¹⁰Be in the p3/2–p1/2 shell model with pairing and quadrupole forces

¹⁰Be is modelled as two protons and four neutrons outside an inert ⁴He core, in the finite basis of the orbits 0p3/2 and 0p1/2 at ε = 0 and 3 MeV. They interact only through isovector pairing of time-reversed states, with G = 1.5 MeV (so that a J = 0 pair in one orbit gains (j + ½)G), and the force −1.5 MeV·(r₁r₂/b²)² P₂(cos θ₁₂) between distinct nucleons, for oscillator orbitals of length b. Bound the ground-state energy E, the lowest of 51 levels.

After allowing for any numerical error, bounds are rounded outwards (lower ones down, upper ones up). Gaps come from the printed numbers, and each set of other percentages is rounded to sum to 100%, counting any unlisted rest.

Diagonal elements of the interaction V, in MeV:
p3/2–p3/2, J = 0…3: −4.88, −0.38, 1.13, −0.38
p3/2–p1/2, J = 1, 2: −1.88, −0.38 (T = 0) and 1.88, 0.38 (T = 1)
p1/2–p1/2, J = 0, 1: −1.50, 0
Between J = 0 pairs in p3/2, p1/2, V ≈ [−4.88, −4.77; −4.77, −1.50].

Average over all determinants of protons (p3/2)², neutrons (p3/2)⁴. Pair counts times means of the unrounded V, isospin 0 then 1, are 5·(−0.375) + 10·0.125 for p3/2–p3/2. With Σε = 0, this centroid gives E ≤ −0.62.

H is the sum over 15 pairs of V + (ε₁ + ε₂)/5, whose lowest eigenvalues, with their (J, T), are at least −7.881 (0, 1), −3.370 (1, 0), −0.376 (3, 0) and −0.014 (2, 1). So E ≥ 15·(−7.881) ≥ −118.22. By Yang's bound one pair state holds at most 6·8/(2·12) = 2 pairs, so filling the multiplets gives E ≥ 6·(−7.881) + 6·(−3.370) + 3·(−0.376) ≥ −68.64.

Minimizing ⟨H⟩ over two-body density matrices that obey necessary conditions gives a lower bound. Coupled to good angular momentum, the matrix has 15 entries, with ⟨T²⟩ ≥ 2. D, Q and G require ⟨O†O⟩ ≥ 0 for O = aa, a†a† and a†a, and T1 and T2 require ⟨O†O + OO†⟩ ≥ 0 for a†a†a† and a†a†a, in blocks labelled by the rank and isospin of O. Where a row's optimum clearly violates a block not yet imposed, one is named. The last row gives up isospin averaging, to fix exactly Z = 2 valence protons.
conditions | blocks, largest size | E ≥ | gap | violated eigenvalue | time
D | 6, 3 | −118.21 | 825% | G(1, 0): −2.1 | 10 ms
DQ | 12, 3 | −117.76 | 822% | G(1, 0): −2.0 | 20 ms
DG | 14, 4 | −17.16 | 30% | Q(1, 0): −0.066 | 20 ms
DQG | 20, 4 | −17.11 | 30% | T1(1/2, 1/2): −0.19 | 20 ms
+T1 | 27, 5 | −14.50 | 9.2% | T2(1/2, 1/2): −0.045 | 30 ms
+T2 | 36, 17 | −13.94 | 4.8% | – | 50 ms
+sharp Z | 40, 33 | −13.54 | 1.7% | – | 0.1 s
From above, Hartree–Fock (30 ms) gives −4.45 and diagonalization (51 states, 7 ms) gives −13.33. So −13.54 ≤ E ≤ −13.33 MeV, with the lower bound from the +sharp Z row, whose own certificate isn't printed. Gaps to that upper bound are shares of 12.71 MeV, the trial state's gain below the centroid.

In the trial state, the DQG certificate's squares make up its gap of 3.78 MeV (G 96%, Q 4%). Of its 8 G blocks, these matter most. Listed, from unrounded values, are the lowest eigenvalue at the DQ optimum, the MeV lost if the block is dropped, its squares' value in the trial state, and the main transitions in its leading square.
block | eigenvalue | loss | value | transitions
(1, 0) | −2.00 | 18 | 0.14 | 38% p3/2→p3/2, 28% p1/2→p1/2, 23% p1/2→p3/2
(2, 0) | −2.00 | 1.9 | 0.18 | 64% p1/2→p3/2, 36% p3/2→p1/2
(3, 0) | −2.00 | 1.3 | 0.24 | 100% p3/2→p3/2
(1, 1) | −0.33 | 0.82 | 3.03 | 45% p1/2→p3/2, 33% p3/2→p3/2, 17% p3/2→p1/2

The orbits' occupations (uncertified), and the number of pairs in the fullest J = 0 isotriplet, with I the total spin:
optimum | p3/2 | p1/2 | pairs | ⟨I²⟩
DQ | 4.00 | 2.00 | 15.00 | −66.0
DQG | 4.63 | 1.37 | 2.63 | 0.0
+T1 | 4.95 | 1.05 | 2.61 | 0.0
+T2 | 4.92 | 1.08 | 2.57 | 0.1
Hartree–Fock | 5.39 | 0.61 | 1.65 | 5.5
diagonalization | 4.85 | 1.15 | 2.54 | 0

The lowest level of each of these spins, with the same H, has these two lower bounds and upper bound:
I | DQG | +T2, proton number fixed exactly | E ≤
0 | −17.11 | −13.54 | −13.33
2 | −13.81 | −8.11 | −6.32
4 | −3.83 | 5.49 | 5.50
Above the I = 0 level, I = 2 lies at 5.22 to 7.22 and I = 4 lies at 18.82 to 19.04 MeV.